Temple's bound for H₅⁴⁺ as an uneven chain

Nuclei 1–5, each of charge 1, are fixed on the z axis at 0, 1.5, 3.5, 4.5 and 6.5. An electron in ℝ³, at distances r₁, …, r₅ from them, has H = −½Δ − 1/r₁ − … − 1/r₅ in atomic units. We enclose its ground energy E from a trial function's mean ⟨H⟩ and variance σ².

Bounds are rounded outwards (lower ones down, upper ones up), and gaps come from the printed numbers. Each basis's ⟨H⟩ and Eckart's numerator are rounded up, and ρ and Eckart's denominator down.

The point group is C∞v, and no two sites are equivalent. The distances, which the sums use unrounded, are
site | to 1 | to 2 | to 3 | to 4 | to 5 | others' charge/distance, summed | ⟨H⟩ in its 1s orbital
1 | 0 | 1.5 | 3.5 | 4.5 | 6.5 | 1.33 | −1.74
2 | 1.5 | 0 | 2 | 3 | 5 | 1.70 | −2.09
3 | 3.5 | 2 | 0 | 1 | 3 | 2.12 | −2.32
4 | 4.5 | 3 | 1 | 0 | 2 | 2.06 | −2.25
5 | 6.5 | 5 | 3 | 2 | 0 | 1.19 | −1.66

The ground state has no node, so the group leaves it unchanged, and all trial functions below are invariant too. If ρ is at most the next level of that symmetry, then ⟨(H−E)(H−ρ)⟩ ≥ 0, so E ≥ ⟨H⟩ − σ²/(ρ − ⟨H⟩) once ⟨H⟩ < ρ. Birman–Schwinger with N Sturmian shells on each of the 5 sites and a bounded tail certifies these floors under the first three such levels:
N | lowest | second | third | time
2 | −3.33 | −3.00 | −2.76 | 20 ms
4 | −2.67 | −2.29 | −1.94 | 20 ms
6 | −2.58 | −2.16 | −1.78 | 30 ms
8 | −2.56 | −2.13 | −1.74 | 50 ms
12 | −2.55 | −2.11 | −1.72 | 0.1 s
20 | −2.540 | −2.106 | −1.710 | 1.2 s
So take ρ = −2.11.

As a first trial function u, add up
e^(−2r₁²);
3e^(−2r₂²);
3e^(−0.25r₃²) + 10e^(−2r₃²);
2e^(−0.25r₄²) + 9e^(−2r₄²);
e^(−2r₅²).
With T = −½Δ and V = T − H, normalized u has ⟨T⟩ = 0.882, ⟨V⟩ = 3.355, ‖Tu‖² = 2.593, 2⟨Tu,Vu⟩ = 9.091 and ⟨V²⟩ = 13.523. So ⟨H⟩ is in [−2.473, −2.472] and σ² = ‖Hu‖² − ⟨H⟩² ≈ 2.593 − 9.091 + 13.523 − 6.114, from unrounded integrals, is at most 0.912, which gives E ≥ −2.473 − 0.912/0.362 ≥ −5.00.

Now give each site Gaussians with exponents 0.05×2.5ʲ, j = 0–31 for s, 1–10 for p, 1–6 for d and 2–4 for f, and keep their combinations of that symmetry; the interval integrals take 7.6 s. Temple uses the Ritz vector, and Lehmann's bound is Temple's maximized over the basis, which grows in j or in angular momentum, whichever gives the smaller σ². The split is the percentage of σ² within 0.08 of a site, from 0.08 to 0.8, and beyond 0.8 (uncertified).
basis | size | ⟨H⟩ | σ² ≤ | split | Temple | Lehmann | its gap/(−E)
s, j≤3 | 20 | −2.479 | 0.804 | 38/53/9 | −4.66 | −4.36 | 74%
s, j≤6 | 35 | −2.534 | 0.388 | 83/16/1 | −3.45 | −3.32 | 31%
s, j≤10 | 55 | −2.535 | 0.0888 | 76/20/4 | −2.75 | −2.73 | 7.7%
s, j≤15 | 80 | −2.5359 | 0.0284 | 26/63/11 | −2.603 | −2.593 | 2.2%
sp, j≤15 | 130 | −2.5385 | 0.00874 | 81/13/6 | −2.559 | −2.559 | 0.81%
sp, j≤20 | 155 | −2.53855 | 0.00242 | 31/46/23 | −2.5442 | −2.5439 | 0.21%
spd, j≤20 | 185 | −2.53869 | 0.000772 | 94/4/2 | −2.5405 | −2.5405 | 0.071%
spd, j≤25 | 210 | −2.538697 | 0.000121 | 63/25/12 | −2.53898 | −2.53896 | 0.010%
spd, j≤31 | 240 | −2.5386972 | 5.35×10⁻⁵ | 17/56/27 | −2.538822 | −2.538796 | 0.0039%
spdf, j≤31 | 255 | −2.5386979 | 3.99×10⁻⁵ | 19/63/18 | −2.538791 | −2.538773 | 0.0030%
In the last row Temple's bound is 3.99×10⁻⁵/0.429 ≈ 9.3×10⁻⁵ under ⟨H⟩, and beats the Sturmian floor −2.540.

Raising the top exponent from 4.5×10⁶ to 4.4×10⁸ divides σ² by 6.4 and lifts Temple's bound by 0.0015, while the unrounded ⟨H⟩ moves by less than 10⁻⁹. A missing cusp costs variance in proportion to (charge × ψ)² at the site. The best ψ has |ψ| = 0.047 at {1}, |ψ| = 0.18 at {2}, |ψ| = 0.67 at {3}, |ψ| = 0.61 at {4} and |ψ| = 0.072 at {5}, which, counting every site, predicts shares of <1%, 4%, 52%, 43% and 1%; within 0.08 of the sites, the row spd, j≤20 has <1%, 3%, 52%, 44% and 1% (rounded to total 100%).

Leaving out some of the 255 functions moves the two unrounded bounds as follows:
left out | ⟨H⟩ rises by | Lehmann falls by
j>10 | 5.4×10⁻⁶ | 0.15
exponents up to 0.125 | 1.5×10⁻⁵ | 0.00011
p | 0.00095 | 0.012
d | 3.8×10⁻⁵ | 0.0017
f | 7.0×10⁻⁷ | 2.3×10⁻⁵
those on {1} | 0.00013 | 0.00013
those on {2} | 0.0022 | 0.0013
those on {3} | 0.014 | 0.40
those on {4} | 0.011 | 0.027
those on {5} | 0.00050 | 0.0021

The second level's floor from N = 2, −3.00, is under E itself and can't serve as ρ. With ρ = −2.29 from N = 4, Temple's last gap would be 0.00016 in place of 9.3×10⁻⁵. Lehmann's method with two levels under ρ = −1.71 gives E ≥ −2.538737. Its floor for the second level of this symmetry, with the second Ritz value, puts that level in [−2.104102, −2.104061], which is [0.434595, 0.434676] above E. By Eckart's inequality, at most (⟨H⟩ − E)/(ρ − E) ≤ 4.0×10⁻⁵/0.428 ≤ 9.4×10⁻⁵ of the last Ritz vector's squared norm lies outside the true state. Altogether −2.538737 ≤ E ≤ −2.5386979.